Saturation field of competing exchange on the line graph of the dice lattice, J = (−1, 0.4, 1, 0.4)

Spins 1/2 sit on the infinite line graph of the dice lattice (a site on each of its bonds, with two sites joined if those bonds meet). Its 2D cell has six sites (A1 to A6), and A4(−1,1) is A4 shifted by (−1,1) cells. Each cell's 21 bonds form four symmetry classes:
class 1, J₁ = −1: A1–A4(−1,1), A1–A5(0,1), A2–A3(−1,1), A2–A6(−1,0), A3–A6(0,−1), A4–A5(1,0) (making triangles)
class 2, J₂ = 0.4: A1–A2, A1–A6, A2–A5, A3–A4, A3–A5, A4–A6 (making hexagons)
class 3, J₃ = 1: A1–A4, A1–A5, A2–A3, A2–A6, A3–A6, A4–A5 (making triangles)
class 4, J₄ = 0.4: A1–A3, A2–A4, A5–A6 (making dimers)
H = Σ J Sᵢ·Sⱼ − h Σ Sᶻᵢ counts each bond once, with ħ = 1. Bound h*, the least h at which the fully polarized state is a ground state.

Bounds are rounded outwards (lower ones down, upper ones up), and a tiny safety margin can shift even round values. Gaps come from the printed bounds.

Let p₁, p₂, p₃, p₄ average the singlet projector Π = 1/4 − S·S by class, and n average ν = 1/2 − Sᶻ. A cell's energy exceeds the polarized state's by 6p₁ − 2.4 p₂ − 6p₃ − 1.2 p₄ + 6hn. Since 0 ≤ Πᵢⱼ ≤ νᵢ + νⱼ, and the antiferromagnetic couplings sum to 3.2 at A1, h* ≤ 3.2.

Give a magnon, or one flipped spin, the amplitudes u = −4, −3, 4, 3, 3, −3 on A1, A2, A3, A4, A5, A6, changing sign with each step along the second axis. A bond's Π is then (Δu)²/2, and by class Σ(Δu)² is 4 × 1² = 4, 4 × 1² + 2 × 6² = 76, 4 × 7² = 196 and 2 × 6² + 8² = 136. So h* ≥ (−4 + 0.4 × 76 + 196 + 0.4 × 136)/(2 × 68) = 173/85 > 2.035.

This optimized state lies below the polarized one for h under its entry, by interval arithmetic.
state | h* ≥
one magnon, with Bloch phases (120°, −120°) per cell | 2.099
A search for compact bound states of two, three or four magnons found none that beats one magnon.

Spread the coefficients of 6p₁ − 2.4 p₂ − 6p₃ − 1.2 p₄ + 6hn over a cluster to make an operator W, perhaps with added terms whose weights cancel over equivalent places. If W ≥ 0, then summing its symmetry copies shows that no state lies below the polarized one, so h* ≤ h. Here are two of 24 clusters tried with tuned weights, each the best trade-off of bound and simplicity in its size range:
I, a tetrahedron with two of its ten neighbours: A1, A3, A5, A6, A2, A2(1,−1)
II, a tetrahedron with four of its ten neighbours: A1, A2, A3, A5, A4, A6, A6(0,−1), A4(−1,1)
The table has the best h at which a search by Newton's method certified each, to 0.001, with the number of free weights in brackets.
cluster | sites | equal weights | tuned weights | added pair terms | added three-site terms | gap relative to 2.099 | seconds
I | 6 | 2.851 | 2.116 (12) | 2.116 (26) | 2.116 (57) | 0.81% | 0.5
II | 8 | 2.801 | 2.101 (9) | 2.101 (21) | 2.101 (52) | 0.095% | 0.7

At h = 2.11, number the sites of II from 1 to 8 and share out these weights evenly:
Π, class 1, total 6: 6 over 1–8, 3–7
Π, class 2, total −2.4: −0.8 over 1–2, 3–4; −0.8 over 1–6, 3–5; −0.4 over 2–4; −0.4 over 5–6
Π, class 3, total −6: −2 over 1–4, 2–3; −2 over 1–5, 3–6; −2 over 2–6, 4–5
Π, class 4, total −1.2: −0.4 over 1–3; −0.8 over 2–5, 4–6
ν, total 12.66: 4.22 over 1, 3; 4.22 over 2, 4; 4.21 over 5, 6; 0.01 over 7, 8
With 1 to 6 flipped spins, W's lowest levels are 0.0064, 0.14, 0.44, 0.84, 2.5, 4.6, and no other sector of flipped spins goes below the least of them. Interval Cholesky factorization proves W ≥ 0.0063 outside the polarized state, where it vanishes, so h* ≤ 2.11. The table's 2.101 comes from a separate certificate at that h, with the weights tuned to seven decimals.

The best upper bound is the table's entry for II with tuned weights, whose certificate isn't printed. So 2.099 ≤ h* ≤ 2.101. The two sides are only 0.002 apart.